Completing the square for H₄³⁺ as a trapezoid

Nuclei 1,2 (charge 1) are at height z = 0, 0.6 from the z axis, at azimuths 0° and 180°; nuclei 3,4 (charge 1) are at height z = 0.72, 1.2 from the z axis, at azimuths 0° and 180°. They are held fixed. An electron in ℝ³, at distances r₁, …, r₄ from them, has H = −½Δ − 1/r₁ − 1/r₂ − 1/r₃ − 1/r₄ in atomic units. We bound its ground energy E from below by an inequality that holds point by point.

Bounds are rounded outwards (lower ones down, upper ones up). Gaps, and the percentages of them closed, come from the printed numbers.

For any real vector field F, ‖∇ψ + Fψ‖² ≥ 0 shows that E is at least the infimum of W = V + ½div F − ½|F|², V being H's potential. With unit vectors uᵢ pointing away from the nuclei, div uᵢ = 2/rᵢ. So F = u₁ + u₂ + u₃ + u₄ cancels V exactly, but reaches |F| = 4 far away and proves only E ≥ −8.

The point group C₂v makes the sites within {1,2} and {3,4} equivalent. The distances are
site | to 1 | to 2 | to 3 | to 4
1 | 0 | 1.2 | 0.937 | 1.94
3 | 0.937 | 1.94 | 0 | 2.4

Keep those cusps but let F = Σ fᵢuᵢ weaken with tᵢ = rᵢ/(rᵢ + 1.2). Then V + ½div F = Σ [(fᵢ − Zᵢ)/rᵢ + ½uᵢ·∇fᵢ], Zᵢ being the charges. Tuning the coefficients, and then searching among round ones nearby, gives
f₁ = 1 − 1.5t₁ − 1.2t₁² + 0.6t₁t₂ + 1.8t₁t₃ + 0.4t₁t₄,
f₃ = 1 − 1.3t₃ − 1.6t₃² + 0.4t₃t₁ + t₃t₂ + 0.6t₃t₄,
and the others by symmetry. Far away every t is 1, so Σ fᵢ = 2×1.1 + 2×0.1 = 2.4 and W = −2.88. At some nearer points, in floating point, with W from the two rounded columns before it:
point | all tᵢ | all fᵢ | V + ½div F | ½F² | W
centroid | 0.37 0.37 0.51 0.51 | 0.78 0.78 0.34 0.34 | −2.596 | 0.185 | −2.781
midway 1–3 | 0.28 0.56 0.28 0.64 | 0.79 0.58 0.81 −0.06 | −2.383 | 0.136 | −2.519
midway 1–2 | 0.33 0.33 0.54 0.54 | 0.83 0.83 0.26 0.26 | −2.497 | 0.036 | −2.533
midway 1–4 | 0.45 0.28 0.56 0.45 | 0.70 0.85 0.17 0.50 | −2.608 | 0.253 | −2.861
midway 3–4 | 0.44 0.44 0.50 0.50 | 0.71 0.71 0.41 0.41 | −2.354 | 0.594 | −2.948
At a nucleus W stays finite, but can depend on the direction of approach: −2.77 ± 0.25 at 1 and −2.60 ± 0.25 at 3. The lowest value that a search finds is −3.035, at the distances 0.63, 1.3, 1.0, 1.9 from the nuclei. Points prove nothing between them, so interval arithmetic covers space, up to symmetry, with about 40000 boxes, and proves W ≥ −3.04 in all of them and beyond. Hence E ≥ −3.04.

W is concave in the coefficients, so tuning them is a convex problem. The proved floors below come from unrounded coefficients, tuned with a penalty on their size and a margin far away to spare boxes; the last column is the optimum without those, on sample points and uncertified. If ten million boxes give no proof, the penalty is raised, and the table counts only the last try. Gaps are measured from the top of −2.8768 ≤ E ≤ −2.8751, which 15 Sturmian shells give in 2.4 s.
terms in fᵢ | coefficients | E ≥ | gap/(−E) | boxes | time | optimum
tᵢ | 2 | −4.63 | 61% | 2000 | 0.1 s | −4.61
up to tᵢ² | 4 | −3.68 | 28% | 7000 | 0.2 s | −3.64
up to tᵢ⁴ | 8 | −3.4 | 18% | 20000 | 0.3 s | −3.38
up to tᵢ², tᵢtⱼ | 10 | −3.01 | 4.7% | 200000 | 0.9 s | −2.99
up to tᵢ³, tᵢtⱼ | 12 | −2.931 | 1.9% | 2000000 | 4.1 s | −2.929
up to tᵢ⁴, tᵢtⱼ, tᵢ²tⱼ, tᵢtⱼ² | 26 | −2.899 | 0.83% | 5000000 | 11 s | −2.896

From the optimum −3.64, two more powers of tᵢ close 34% of the gap, and the products tᵢtⱼ instead close 85%. Leaving out one product and its symmetric partners lowers the optimum −2.99 to −3.05 for t₁t₃ (0.937 apart), −3.03 for t₁t₂ (1.2 apart), −3.02 for t₁t₄ (1.94 apart) and −3.02 for t₃t₄ (2.4 apart).